The ground state's angular momentum in a quantum ring in a non-uniform field

The Hamiltonian H = (−i∇ − A)² acts on the continuum ring 1/2 < r < 1, with ∂ψ/∂r = 0 at r = 1/2 and ψ = 0 at r = 1. The field is B = 6 − 4r², in the hole too, so A_φ = 3r − r³. Which angular factor e^(imφ) has the lowest level E, and what is E?

Bounds are rounded outwards (lower ones down, upper ones up). Gaps come from the printed numbers.

The enclosed flux is Φ = 3r² − r⁴ quanta, and sector m has the potential (m − Φ)²/r². Since 0.6875 ≤ Φ ≤ 2, any m < 0 or m > 2 has a higher potential everywhere than the nearer of those two, and can't be lowest. Put r = 1/2 + ½x and call the radial function f(x). For f > 0 obeying the boundary conditions, a sector's lowest level lies within the range of Hf/f (Barta). When its numerator and denominator are expanded in x^j(1 − x)^(n − j), with n the larger degree, Hf/f is a weighted mean of the ratios of their coefficients. Numerical solutions suggest separating the sectors at 14.4.

m = 1: Hf = [−(256 + 512x + 256x²)f″ − (256 + 256x)f′ + (25 − 200x + 340x² + 280x³ − 114x⁴ − 88x⁵ + 4x⁶ + 8x⁷ + x⁸)f]/(64 + 128x + 64x²), with f′(0) = 0.
  f = (1 − x)(3 + 3x − x² − 2x³ + x⁴), f′ = −8x − 3x² + 12x³ − 5x⁴,
  Hf/f = (2123 + 9203x + 8843x² − 3622x³ − 5817x⁴ − 1766x⁵ − 358x⁶ + 632x⁷ + 85x⁸ − 101x⁹ − 13x¹⁰ + 6x¹¹ + x¹²)/(192 + 576x + 512x² − 64x³ − 256x⁴ + 64x⁶).
The ratios are 2123/192 ≈ 11.06, 34679/2880 ≈ 12.04, 250194/19520 ≈ 12.82, 1058033/78976 ≈ 13.40, 2928900/212288 ≈ 13.80, 5600872/399232 ≈ 14.03, 7590624/538560 ≈ 14.09, 7340912/525184 ≈ 13.98, 5017408/367616 ≈ 13.65, 2354304/180288 ≈ 13.06, 715008/58880 ≈ 12.14, 124672/11520 ≈ 10.82, 9216/1024 ≈ 9.00, all below 14.4.

m = 0: Hf = [−(256 + 256x)f″ − 256f′ + (121 + 319x + 213x² − 61x³ − 85x⁴ − 3x⁵ + 7x⁶ + x⁷)f]/(64 + 64x).
  f = (1 − x)(3 + 3x − 2x²), f′ = −10x + 6x²,
  Hf/f = (2923 + 5928x + 1354x² − 182x³ − 864x⁴ − 142x⁵ + 182x⁶ + 30x⁷ − 11x⁸ − 2x⁹)/(192 + 384x + 64x² − 128x³).
The ratios are 2923/192 ≈ 15.22, 32235/2112 ≈ 15.26, 154006/10048 ≈ 15.33, 420812/27200 ≈ 15.47, 726744/46272 ≈ 15.71, 823456/51392 ≈ 16.02, 612224/37312 ≈ 16.41, 288000/17088 ≈ 16.85, 77824/4480 ≈ 17.37, 9216/512 ≈ 18.00, all above 14.4.

m = 2: Hf = [−(256 + 512x + 256x²)f″ − (256 + 256x)f′ + (441 − 840x + 148x² + 408x³ − 82x⁴ − 88x⁵ + 4x⁶ + 8x⁷ + x⁸)f]/(64 + 128x + 64x²).
  f = (1 − x)(11 + 11x − 9x³ + 3x⁴), f′ = −22x − 27x² + 48x³ − 15x⁴,
  Hf/f = (10483 + 31963x + 37700x² − 2461x³ − 6731x⁴ − 5722x⁵ − 4152x⁶ + 2094x⁷ + 645x⁸ − 289x⁹ − 60x¹⁰ + 15x¹¹ + 3x¹²)/(704 + 2112x + 2112x² + 128x³ − 960x⁴ − 192x⁵ + 192x⁶).
The ratios are 10483/704 ≈ 14.89, 157759/10560 ≈ 14.94, 1081171/71808 ≈ 15.06, 4438764/292288 ≈ 15.19, 12130600/792192 ≈ 15.31, 23226160/1504704 ≈ 15.44, 31930800/2052480 ≈ 15.56, 31739840/2025024 ≈ 15.67, 22621184/1434048 ≈ 15.77, 11260416/710912 ≈ 15.84, 3710720/234240 ≈ 15.84, 725504/46080 ≈ 15.74, 63488/4096 ≈ 15.50, all above 14.4.

So the ground state has m = 1. Polynomials fitted to flatten Hf/f about the numerical energies, checked exactly, for it and for m = 2, which lies about 2.28 higher:
degree | E ≥ | E ≤ | m = 2 level ≥ | ≤ | E's gap/splitting | seconds
3 | 12.7 | 15.0 | 13.0 | 20.3 | 1.0 | 0.01
4 | 12.5 | 14.4 | 14.2 | 18.6 | 0.83 | 0.02
6 | 13.036 | 13.059 | 15.317 | 15.337 | 0.010 | 0.02
8 | 13.04780 | 13.04842 | 15.3246 | 15.3291 | 2.7e-4 | 0.03
11 | 13.0481142 | 13.0481191 | 15.326719 | 15.326765 | 2.1e-6 | 0.04

The candidate sectors' lowest levels are about 15.680 (m = 0), 13.048 (m = 1) and 15.327 (m = 2).

The lowest sector as B is scaled:
factor | m | lower | upper
0.3 | 0 | 13.1267 | 13.1268
0.55 | 1 | 13.3864 | 13.3865
0.85 | 1 | 13.0351 | 13.0352
1 | 1 | 13.0481 | 13.0482
1.1 | 1 | 13.1264 | 13.1265
So E is lower at factor 0.85 than at 0.55, although the field is stronger.